A two-dimensional exciton with Rashba coupling in both bands

In effective atomic units, H = ½p² + (σ_xp_y − σ_yp_x) − 0.2(τ_xp_y − τ_yp_x) − 1/r describes the relative motion at zero total momentum, with Pauli matrices σ and τ for the two carriers and no exchange. Enclose E, the lowest level with J_z = L_z + (σ_z + τ_z)/2 = 1, in the 2D continuum.

Bounds are rounded outwards (lower ones down, upper ones up), and each ε up to which W ≥ 0 is proved is rounded down. Gaps and percentages come from the printed numbers.

Without the attraction, H₀ has the lowest band ½p² − √((1.2p_y)² + (1.2p_x)²). Its minimum is at |p| = 1.2, where the energy is E₀ = −1.2²/2 = −0.72.

Absorbing the coupling into a matrix gauge field costs at most (1.44 + 1.44)/2, so the diamagnetic inequality gives E ≥ −2 − 1.44 = −3.44. Giving 0.31p² to the attraction puts its lowest level in this sector, n = 1/2, at −2/0.62. Then the band of H₀ − 0.31p² starts at −1.2²/0.76 = −36/19. Together, E ≥ −5.121. From above, the trial function e^(−λr) with n, m, spin = 1/2, 0, ↑↑ has ⟨H⟩ = 0.5λ² − 2λ, and λ = 2 gives E ≤ −2.

To prove E ≥ ε, show that H − ε has no negative eigenvalue. For a share t of the kinetic energy, write H − ε = [t(p² + λ²)/2 − 1/r] + W. The bracket is diagonal in the Sturmians, which are Coulomb functions with the common exponent λ and ⟨1/r⟩ = 1. Its entries are tλn − 1, with n = radial nodes + |m| + ½, so only the first few are negative. If W ≥ 0, then W ≥ WP(PWP)⁻¹PW for any projector P (Aronszajn), and with P on a few Sturmians that leaves a finite matrix. For one function φ, with w = ⟨s, Wφ⟩ on each Sturmian s, the determinant changes sign, so that one negative eigenvalue is lifted, if ⟨φ, Wφ⟩ + Σw²/(tλn − 1) < 0. Sturmians left out of a table have w = 0.

Take t = 0.54, λ = 2.5 and ε = −3.26. Then the band of H₀ − 0.27p² starts at −1.2²/0.92 = −36/23. That is at least ε + tλ²/2 = −1.5725, so W ≥ 0. For the single Sturmian φ with n, m, spin = 1/2, 0, ↑↑,
  Wφ = [0.575/r + 0.135 + (σ_xp_y − σ_yp_x) − 0.2(τ_xp_y − τ_yp_x)]φ.
The table has each operator's element between s and φ at λ = 1. By scaling, w is their sum with the weights 0.135/2.5 = 0.054, 1 and −0.2, plus 0.575 for s = φ.
s (n, m, spin) | overlap | σ_xp_y − σ_yp_x | τ_xp_y − τ_yp_x | w | tλn − 1 | w²/(tλn − 1)
1/2, 0, ↑↑ | 1/2 | 0 | 0 | 0.6020 | −0.325 | −1.115
3/2, 0, ↑↑ | −1/2 | 0 | 0 | −0.02700 | 1.025 | 7.1e-4
3/2, 1, ↑↓ | 0 | 0 | √2/2 | −0.1414 | 1.025 | 0.01951
3/2, 1, ↓↑ | 0 | √2/2 | 0 | 0.7071 | 1.025 | 0.4878
The last column and ⟨φ, Wφ⟩ = 0.6020 add up to −0.0050 < 0. That lifts the bracket's only negative entry, so E ≥ −3.26.

A mixture φ = Σ c·s does better, at t = 0.49, λ = 2.5 and ε = −3.01. Then the band of H₀ − 0.245p² starts at −1.2²/1.02 = −24/17. That covers ε + tλ²/2 = −1.47875. With ⟨X⟩ for ⟨s, Xφ⟩ at λ = 2.5,
  w = ⟨s, Wφ⟩ = 1.275·n·c − 0.115⟨1⟩ + ⟨σ_xp_y − σ_yp_x⟩ − 0.2⟨τ_xp_y − τ_yp_x⟩.
s (n, m, spin) | c | ⟨1⟩ | ⟨σ_xp_y − σ_yp_x⟩ | ⟨τ_xp_y − τ_yp_x⟩ | w | tλn − 1 | w²/(tλn − 1)
1/2, 0, ↑↑ | 4 | 0.8000 | −0.7071 | 0 | 1.751 | −0.3875 | −7.912
3/2, 0, ↑↑ | 0 | −0.8000 | 0 | 0 | 0.09200 | 0.8375 | 0.010
3/2, 1, ↑↓ | 0 | 0 | 0 | 2.828 | −0.5656 | 0.8375 | 0.3820
3/2, 1, ↓↑ | −1 | −0.60000 | 2.8284 | 0 | 0.9849 | 0.8375 | 1.158
5/2, 0, ↑↑ | 0 | 0 | 0.7071 | 0 | 0.7071 | 2.0625 | 0.2424
5/2, 1, ↓↑ | 0 | 0.3464 | 0 | 0 | −0.03984 | 2.0625 | 7.7e-4
5/2, 2, ↓↓ | 0 | 0 | 0 | −1.732 | 0.3464 | 2.0625 | 0.058
Here Σ cw = 6.019 and the last column sums to −6.061. Their total is negative, so E ≥ −3.01.

Now P takes all Sturmians with n ≤ N. The upper bound is Rayleigh–Ritz's in the same shells, with its own λ, and both are checked in interval arithmetic.
N | functions | λ | t | lower | upper | gap/binding | seconds, given λ
1/2 | 1 | 2.6 | 0.52 | −3.26 | −2.00 | 0.56 | 0.007
3/2 | 4 | 2.4 | 0.516 | −2.976 | −2.880 | 0.043 | 0.009
5/2 | 8 | 2.4 | 0.51 | −2.9564 | −2.9489 | 0.0034 | 0.008
9/2 | 16 | 2.4 | 0.51 | −2.954357 | −2.954305 | 2.3e-5 | 0.008
13/2 | 24 | 2.4 | 0.51 | −2.95434364 | −2.95434331 | 1.5e-7 | 0.008
The binding energy obeys 2.23434331 ≤ E₀ − E ≤ 2.23434364, and relative gaps use its lower end. The earlier lower bounds fall short of the best upper one by 22% (diamagnetic inequality), 97.0% (shared kinetic energy), 14% (one-function projection) and 2.5% (mixture).

Perturbation theory from −2 adds −1.04 (|m| = 1) at second order. Its total, −3.0400, is below the best lower bound by 3.8% of the binding energy.

At N = 9/2 and λ = 2.4, a small t leaves more Sturmians with tλn < 1, and a large t makes W ≥ 0 fail sooner:
t | 1/(tλ) | W ≥ 0 is proved up to ε = | lower
0.05 | 8.33 | −0.902 | none found
0.1 | 4.17 | −1.088 | −2.9556
0.3 | 1.39 | −1.893 | −2.954426
0.51 | 0.817 | −2.939 | −2.954357
0.75 | 0.556 | −5.040 | −5.05

The best Ritz function's moments (uncertified), with the first trial's in brackets, are ⟨1/r⟩ ≈ 4.11 (4.00), ⟨r⟩ ≈ 0.480 (0.500), ⟨σ_xp_y − σ_yp_x⟩ ≈ −1.66 (0), ⟨τ_xp_y − τ_yp_x⟩ ≈ 0.701 (0), ⟨σ_z⟩ ≈ 0.597 (1.00) and ⟨σ·τ⟩ ≈ 0.340 (1.00). The weights of abs(m) = 0, 1 and 2 are 0.77966, 0.20996 and 0.01038.

Other levels, bounded the same way:
sector | level | lower | upper | level − E ≥ | ≤
J_z = 0, even mirror parity | 1 | −2.5850 | −2.5849 | 0.3693 | 0.3695
J_z = 0, odd mirror parity | 1 | −3.2288 | −3.2287 | −0.2745 | −0.2743
J_z = 2 | 1 | −1.2703 | −1.2702 | 1.6840 | 1.6842

Varying a factor on the coupling:
factor | E₀ | binding at least | at most
0.3 | −0.0648 | 2.0277 | 2.0278
0.7 | −0.3528 | 2.1311 | 2.1312
1 | −0.72 | 2.2343 | 2.2344
1.4 | −1.4112 | 2.3851 | 2.3852